Diffusion coefficient of an exclusion process whose hops depend on four neighbours

Each site of an infinite chain is empty (0) or holds a particle (1). Strings of adjacent sites change at these rates:
001000 ⇌ 000100: 1 both ways
001001 ⇌ 000101: 1 both ways
001011 ⇌ 000111: 5 both ways
011010 ⇌ 010110: 2 both ways
101000 ⇌ 100100: 1 both ways
101001 ⇌ 100101: 1 both ways
101011 ⇌ 100111: 5 both ways
111000 ⇌ 110100: 5 both ways
111001 ⇌ 110101: 5 both ways
111011 ⇌ 110111: 1 both ways
In equilibrium the sites are independent, and 0, 1 have probabilities 3/4, 1/4. Particles are conserved, so there is no gap: if nothing else is conserved, hydrodynamics predicts that a wave of small wave number k relaxes at the rate Dk². Bound the Green–Kubo coefficient D.

Bounds are rounded outwards (lower ones down, upper ones up). Percentages come from the printed bounds, and the one after “at least” is rounded down.

The density is 1/4, and the particle number's variance per site is χ = 3/16. By the Varadhan–Spohn formula, Dχ is the infimum of ΣPc(d + δG)². The sum is over the forward moves, of probability P, rate c and particle displacement d, and δG is the change in any weighted count G of local patterns. G = 0 gives Dχ ≤ (243/4096) + (81/4096) + (27/4096)(5) + (27/4096)(2) + (81/4096) + (27/4096) + (9/4096)(5) + (27/4096)(5) + (9/4096)(5) + (3/4096) = 849/4096, so D ≤ 283/256.

Upper bounds. Let N count a pattern, with * for any site. Scaling one count optimally removes b²/A, where b = ΣPc·d·δG and A = ΣPc·δG². For G = N(1*111) − N(111*1), the flux Pc, in units of 1/524288, splits by (d, δG) as (1, −1): 19845, (1, 0): 86397, (1, 1): 2295, (1, 2): 135. The distinct gains from a pattern of up to 5 sites that contains no 0, alone or less its mirror image:
G | b | A | D ≤
N(1*11) | −405/16384 | 0.06207 | 1.053
N(1**11) | −675/65536 | 0.04429 | 1.093
N(1*111) | −135/8192 | 711/32768 | 1.039
N(1*11) − N(11*1) | −405/8192 | 0.1310 | 1.006
N(1**11) − N(11**1) | −675/32768 | 0.06813 | 1.073
N(1*111) − N(111*1) | −135/4096 | 0.04326 | 0.9716
Together, N(1*111) − N(111*1) and N(1*11) − N(11*1) have A = [[2835,2592], [2592,8586]]/65536 and b = (−135/4096, −405/8192). The weights −A⁻¹b = (0.576, 0.204) remove b·A⁻¹b, and give D ≤ 0.9506.

Lower bounds. Take other reversible rates a, of either sign, on the same moves, such that forward minus backward rates in a window equal h(window less its last site) − h(window less its first). Then ΣPa·δG = 0 for every G, and Cauchy–Schwarz gives Dχ ≥ (ΣPad)²/Σ(Pa²/c).
With each rule padded to 6 sites, take a = 2 for 001000→000100, 2 for 001001→000101, 1 for 001011→000111, −1 for 011010→010110, 2 for 101000→100100, 2 for 101001→100101, 1 for 101011→100111, 1 for 111000→110100, 1 for 111001→110101, 1 for 111011→110111. Then h = 2[**1**] − 2[**11*] + [**111] + 2[*1*1*] − [*1*11] − 2[*11**] + [*111*] − [11*1*] + [111**], where brackets test a pattern. So Dχ ≥ (57/256)²/(17589/40960), and D ≥ 0.6157.

Optimizing over all patterns, or all such rates, within a window:
sites | independent choices of a | D ≥ | D ≤ | seconds
2 | – | – | 1.106 | 0.01
3 | – | – | 1.106 | <0.01
4 | – | – | 1.006 | <0.01
5 | – | – | 0.9489 | 0.01
6 | 1 | 0.6157 | 0.9444 | 0.04
7 | – | – | 0.9411 | 0.1
8 | 1 | 0.6157 | 0.9372 | 0.4
10 | 4 | 0.8920 | – | 1

So 0.8920 ≤ D ≤ 0.9372, a width of 4.8% of the upper bound. The uncorrelated estimate G = 0 is too high by at least 17%. With the same rates at other densities (a on 8 sites, G on 7):
density | bound from G = 0 | D ≥ | D ≤
1/28 | 0.9446 | 0.9308 | 0.9429
1/10 | 0.9163 | 0.8180 | 0.8972
1/2 | 1.688 | 0.4918 | 1.138
3/4 | 1.856 | 0.7382 | 1.386